Ground state of a quantum tree with seven Dirichlet ends

The wires are BD, DE, DF, FG, IK, CO of length 2; AB, EH, HJ, AO, EO, HO, IO of length 3; BC, FI, AO, CO of length 6. On each, the Hamiltonian is −d²/dx². At an end marked O, ψ = 0. At the vertices A to K, ψ is continuous and its outgoing slopes add up to zero. Bound the lowest level λ₁.

Bounds are rounded outwards (lower ones down, upper ones up), and the tabulated energies are rounded up. Gaps come from the printed bounds.

The total length is 57, and cutting FG, HJ or IK would isolate a part from O, so rearrangement onto an interval with one free end gives λ₁ ≥ π²/12996 ≥ 0.000759.

The torsion function w solves −w″ = 1. Its vertex values, named after the vertices, obey Σ(own − neighbour's)/ℓ = Σℓ/2, summed over a vertex's wires, of lengths ℓ:

5A − 2B = 36
−2A + 6B − C − 3D = 33
−B + 5C = 42
−B + 3D − E − F = 6
−3D + 7E − 2H = 24
−3D + 7F − 3G − I = 30
−F + G = 2
−2E + 6H − 2J = 27
−F + 6I − 3K = 33
−2H + 2J = 9
−I + K = 2

So (A, B, C, D, E, F, G, H, I, J, K) = (6996, 11190, 5178, 12140, 8520, 14610, 15310, 7410, 9420, 8985, 10120)/350.

wire | ℓ | w, with x from the first end | maximum | ∫w | ∫w²
AB | 3 | 3498/175 + 1923x/350 − x²/2 | 1119/35 at B | 80.19 | 2179.71
BC | 6 | 1119/35 + 24x/175 − x²/2 | 31.98 at x = 24/175 | 158.30 | 4334.66
BD | 2 | 1119/35 + 33x/14 − x²/2 | 1214/35 at D | 67.32 | 2267.52
DE | 2 | 1214/35 − 146x/35 − x²/2 | 1214/35 at D | 59.70 | 1799.63
DF | 2 | 1214/35 + 317x/70 − x²/2 | 1461/35 at F | 1619/21 | 2980.18
EH | 3 | 852/35 + 31x/70 − x²/2 | 24.44 at x = 31/70 | 70.52 | 1660.61
FG | 2 | 1461/35 + 2x − x²/2 | 1531/35 at G | 86.15 | 3711.83
FI | 6 | 1461/35 + 37x/70 − x²/2 | 41.88 at x = 37/70 | 7839/35 | 8481.28
HJ | 3 | 741/35 + 3x − x²/2 | 25.67 at J | 2538/35 | 1758.17
IK | 2 | 942/35 + 2x − x²/2 | 1012/35 at K | 56.50 | 1596.57
AO | 3 | 3498/175 − 1807x/350 − x²/2 | 19.99 at A | 32.23 | 446.54
AO | 6 | 3498/175 − 58x/175 − x²/2 | 19.99 at A | 77.97 | 1223.68
CO | 6 | 2589/175 + 187x/350 − x²/2 | 14.94 at x = 187/350 | 62.38 | 768.84
CO | 2 | 2589/175 − 2239x/350 − x²/2 | 14.79 at C | 15.46 | 156.04
EO | 3 | 852/35 − 463x/70 − x²/2 | 852/35 at E | 38.76 | 649.37
HO | 3 | 741/35 − 389x/70 − x²/2 | 741/35 at H | 34.01 | 497.89
IO | 3 | 942/35 − 523x/70 − x²/2 | 942/35 at I | 42.62 | 786.96

For a positive function, the least value of −w″/w is a lower bound (Barta), so λ₁ ≥ 1/max w ≥ 0.02286. As a trial state, w gives λ₁ ≤ ∫w/∫w² ≈ 1255.7/35299, at most 0.03558.

Grounding one more vertex (ψ = 0 there) gives a lowest level of at most λ₂. The new torsion function peaks at 38.90 for A, 28.74 for B, 41.64 for C, 20.14 for D, 31.15 for E, 20.58 for F, 24.57 for G, 39.45 for H, 32.63 for I, 41.75 for J and 37.33 for K. With D grounded it has A = 1458/125, B = 279/25, C = 1329/125, E = 7, F = 147/11, G = 169/11, H = 25/2, I = 192/11, J = 17, K = 214/11 and peaks on FI, so Barta gives λ₂ ≥ 0.0496.

With more digits, the energy of w is 1255.69/35299.5 ≈ 0.0355725, and its variance is 57/35299.5 − 0.0355725² ≈ 0.00034935. Temple's bound is 0.0355725 − 0.00034935/(0.0496 − 0.0355725), so λ₁ ≥ 0.01066, no better than Barta's 0.02286. Each further step solves −v″ = w and replaces w by v. The table gives its energy and variance, and Temple's bound both with λ₂ ≥ 0.0496 and with λ₂ ≥ 0.0723, which an exact count of levels proves.

step | upper | variance | lower, with 0.0496 | with 0.0723 | smaller gap/upper | time so far
1 | 0.03558 | 0.00034935 | 0.01066 | 0.02606 | 27% | <1 ms
2 | 0.033533 | 1.63×10⁻⁵ | 0.03251 | 0.03311 | 1.3% | 2 ms
3 | 0.0332763 | 2.48×10⁻⁶ | 0.033124 | 0.033212 | 0.19% | 5 ms
4 | 0.033230 | 4.75×10⁻⁷ | 0.033200 | 0.033217 | 0.039% | 8 ms